Two coupled potential curves

(a) A particle on the line with two internal states has H = −d²/dx² + [[V₁, C], [C, V₂]] (ħ²/2m = 1), with V₁ = 4x² + x, V₂ = 9x² and C = x. Enclose its lowest energy E₀.
(b) As in (a), with V₁ = 4x² + 2x.
(c) As in (a), with V₁ = 4x² + 4x.

Bounds are rounded outwards (lower ones down, upper ones up). Gaps and percentages come from the rounded numbers as printed.

(a) Each channel obeys −d²/dx² ≥ W′ − W² with a W of its own. So with Uᵢ = Vᵢ + Wᵢ′ − Wᵢ², H ≥ E if U₁ > E and (U₁ − E)(U₂ − E) ≥ C² everywhere.

Take W₁ = W₂ = 2x + 1/4, and E = 5/3. Then
  U₁ − E = 13/48
  U₂ − E = 5x² − x + 13/48
  (U₁ − E)(U₂ − E) − C² = 17x²/48 − 13x/48 + 169/2304 = (1/4)(x − 13/24)² + 5x²/48
so E₀ ≥ 5/3 > 1.666.

Take W₁ = 2x + 1/4 and W₂ = 7x/4, and E = 17/10. Then
  U₁ − E = 19/80
  U₂ − E = 95x²/16 + 1/20
  (U₁ − E)(U₂ − E) − C² = 105x²/256 + 19/1600
so E₀ ≥ 17/10 = 1.7.

Upper bound. Put exp(−a(x − bᵢ)²/2) in channel i, with overlap exp(−a(b₁ − b₂)²/4). For a = 2, b₁ = −1/6 and b₂ = 2/3, the channels' energies are 1 + 1 − 1/18 = 35/18 and 1 + 9/4 + 4 = 29/4, and their coupling is e^(−25/72)/4. So E₀ ≤ 331/72 − √((191/72)² + e^(−25/36)/16) < 1.939.

So 1.700 ≤ E₀ ≤ 1.939, a gap of 12% of the height above the lower adiabatic curve's minimum (2.03). Numerically (uncertified) E₀ ≈ 1.9001. On the same scale the lower bounds 1.666 and 1.700 miss it by 12% and 9.9%, and the upper by 1.9%.

(b) Take W₁ = W₂ = 9x/5 + 2/5, and E = 7/5. Then
  U₁ − E = 19x²/25 + 14x/25 + 6/25 = (19/25)(x + 7/19)² + 13/95
  U₂ − E = 144x²/25 − 36x/25 + 6/25
  (U₁ − E)(U₂ − E) − C² = 2736x⁴/625 + 1332x³/625 − 151x²/625 − 132x/625 + 36/625 = (2736/625)(x² + 37x/152 − 1/16)² + (169/4500)(x − 27/26)² + 37x²/4275
so E₀ ≥ 7/5 = 1.4.

Take W₁ = 2x + 1/2 and W₂ = 7x/4, and E = 25/16. Then
  U₁ − E = 3/16
  U₂ − E = 95x²/16 + 3/16
  (U₁ − E)(U₂ − E) − C² = 29x²/256 + 9/256
so E₀ ≥ 25/16 > 1.562.

For a = 2, b₁ = −1/4 and b₂ = 0, the channels' energies are 1 + 1 − 1/4 = 7/4 and 1 + 9/4 = 13/4, and their coupling is −e^(−1/32)/8. So E₀ ≤ 5/2 − √((3/4)² + e^(−1/16)/64) < 1.741.

So 1.562 ≤ E₀ ≤ 1.741, a gap of 8.8% of the height above the lower adiabatic curve's minimum (2.03). Numerically (uncertified) E₀ ≈ 1.7056. On the same scale the lower bounds 1.400 and 1.562 miss it by 15% and 7.1%, and the upper by 1.7%.

(c) Take W₁ = W₂ = 9x/5 + 4/5, and E = 3/5. Then
  U₁ − E = 19x²/25 + 28x/25 + 14/25 = (14/25)(x + 1)² + x²/5
  U₂ − E = 144x²/25 − 72x/25 + 14/25
  (U₁ − E)(U₂ − E) − C² = 2736x⁴/625 + 2664x³/625 − 359x²/625 − 616x/625 + 196/625 = (2736/625)(x² + 37x/76 − 1/4)² + (1/25)(x + 1)² + 51x²/95
so E₀ ≥ 3/5 = 0.6.

Take W₁ = 2x + 1 and W₂ = x, and E = 17/20. Then
  U₁ − E = 3/20
  U₂ − E = 8x² + 3/20
  (U₁ − E)(U₂ − E) − C² = x²/5 + 9/400
so E₀ ≥ 17/20 = 0.85.

For a = 2, b₁ = −1/2 and b₂ = −1/2, the channels' energies are 1 + 1 − 1 = 1 and 1 + 9/4 + 9/4 = 11/2, and their coupling is −1/2. So E₀ ≤ 13/4 − √((9/4)² + 1/4) = 13/4 − √85/4 < 0.9452.

So 0.8500 ≤ E₀ ≤ 0.9452, a gap of 4.7% of the height above the lower adiabatic curve's minimum (2.02). Numerically (uncertified) E₀ ≈ 0.94133. On the same scale the lower bounds 0.6000 and 0.8500 miss it by 17% and 4.5%, and the upper by 0.19%.